A parabolic quantum dot with Rashba coupling in a magnetic field

An electron in the continuum plane has H = ½π² + 2r² + 0.25(σ_xπ_y − σ_yπ_x), with π = p + 1.5(−y, x) for a field B = 3, Pauli matrices σ and ħ = m = e = 1. Enclose E, the lowest level with J = L_z + σ_z/2 = −1/2.

Bounds, including intermediate ones, are rounded outwards (lower ones down, upper ones up). Relative gaps and percentages come from the printed numbers.

The Fock–Darwin frequencies are Ω = √(4 + 2.25) = 2.5 and Ω ± B/2 = 4 and 1. With n₊ and n₋ circular quanta, L_z = n₊ − n₋ and the energy is 2.5 + 4n₊ + n₋. The coupling raises n₊ while turning ↑ to ↓, with the squared element (0.25·4)²(n₊ + 1)/2.5 = 0.4(n₊ + 1), and raises n₋ while turning ↓ to ↑, with 0.025(n₋ + 1). The sector is a chain with energies aᵢ and bonds bᵢ from i to i + 1:
i | n₊, n₋, spin | aᵢ | bᵢ²
0 | 0, 0, ↓ | 2.5 | 0.025
1 | 0, 1, ↑ | 3.5 | 0.4
2 | 1, 1, ↓ | 7.5 | 0.05
3 | 1, 2, ↑ | 8.5 | 0.8
4 | 2, 2, ↓ | 12.5 | 0.075
5 | 2, 3, ↑ | 13.5 | 1.2

Read as a gauge field, the coupling costs 0.0625, and the diamagnetic inequality gives H ≥ 2 − 0.0625 = 1.9375. Completing a square on each mode instead leaves 2.5 − 0.1 for ↑ and 2.5 − 0.025 for ↓, so H ≥ 2.4.

Cutting the chain gives upper bounds. For lower bounds, Cauchy–Schwarz trades each bond b of the tail for shifts −w and −b²/w of its two sites. If the tail then stays above ε, there are at most as many levels below ε as negative pivots dᵢ = aᵢ − ε − bᵢ²/dᵢ₊₁.

Keep 3 sites, with w alternating between 0.0085 and 0.08 from b₂ on. Site 3 becomes 8.5 − 0.08 − 0.05/0.0085 ≥ 2.5376470, and site 4 becomes 12.5 − 0.0085 − 0.8/0.08 ≥ 2.4915000. Every two sites these rise by 2.1 and 0. At ε = 2.4735922:
  d₂ = 5.0264078 − 0.0085 ≈ 5.017908
  d₁ = 1.0264078 − 0.4/5.017908 ≈ 0.9466933
  d₀ = 0.0264078 − 0.025/0.9466933 ≈ 0.000000092
With no negative pivots, E ≥ 2.4735922. The plain cut at ε = 2.4735960 has
  d₂ = 5.026404
  d₁ = 1.026404 − 0.4/5.026404 ≈ 0.94682424
  d₀ = 0.026404 − 0.025/0.94682424 ≈ −0.000000056
With one negative pivot, E ≤ 2.4735960.

Keep 4 sites, with w alternating between 0.08 and 0.0069 from b₃ on. Site 4 becomes 12.5 − 0.0069 − 0.8/0.08 ≥ 2.493100000, and site 5 becomes 13.5 − 0.08 − 0.075/0.0069 ≥ 2.550434782. Every two sites these rise by 0 and 1.4. At ε = 2.473592329:
  d₃ = 6.026407671 − 0.08 ≈ 5.94640767
  d₂ = 5.026407671 − 0.05/5.94640767 ≈ 5.01799923304
  d₁ = 1.026407671 − 0.4/5.01799923304 ≈ 0.94669462574
  d₀ = 0.026407671 − 0.025/0.94669462574 ≈ 0.00000000023
With no negative pivots, E ≥ 2.473592329. The plain cut at ε = 2.473592378 has
  d₃ = 6.026407622
  d₂ = 5.026407622 − 0.05/6.0264 ≈ 5.0181108
  d₁ = 1.026407622 − 0.4/5.0181108 ≈ 0.946696349
  d₀ = 0.026407622 − 0.025/0.946696349 ≈ −0.00000000070
With one negative pivot, E ≤ 2.473592378.

In exact arithmetic, with gaps relative to the oscillator energy 2.5:
sites | first w | lower | upper | relative gap | seconds
1 | 0.027 | 2.472 | 2.501 | 0.012 | 0.04
2 | 0.08 | 2.4735 | 2.4756 | 8.4e-4 | 0.04
3 | 0.0085 | 2.4735922 | 2.4735960 | 1.5e-6 | 0.04
4 | 0.08 | 2.473592329 | 2.473592378 | 2.0e-8 | 0.04

The eigenstate's weights on sites 0 to 3 are about 0.9724, 0.0271, 4.3e-4 and 6.1e-7 (uncertified). They give ⟨σ_z⟩ ≈ −0.946. Second-order perturbation theory from site 0 gives 2.5 − 0.025/1 ≈ 2.47500, which is above the best upper bound by 0.056% of 2.5.

The lowest level at six values of J:
J | without the coupling | lower | upper
3/2 | 6.5 | 6.30889 | 6.30890
1/2 | 2.5 | 2.40226 | 2.40227
−1/2 | 2.5 | 2.47359 | 2.47360
−3/2 | 3.5 | 3.44856 | 3.44857
−5/2 | 4.5 | 4.42471 | 4.42472
−7/2 | 5.5 | 5.40189 | 5.40190
Of these, J = 1/2 is the lowest. Any other J has n₊ ≥ 2 or n₋ ≥ 4, so its quanta carry at least 4. Completing squares with a share 0.15 of that energy absorbs the coupling, and leaves at least 2.5 + 0.85·4 + min(−0.1/0.15, −0.025/0.15) ≥ 5.233, so J = 1/2 is the ground state.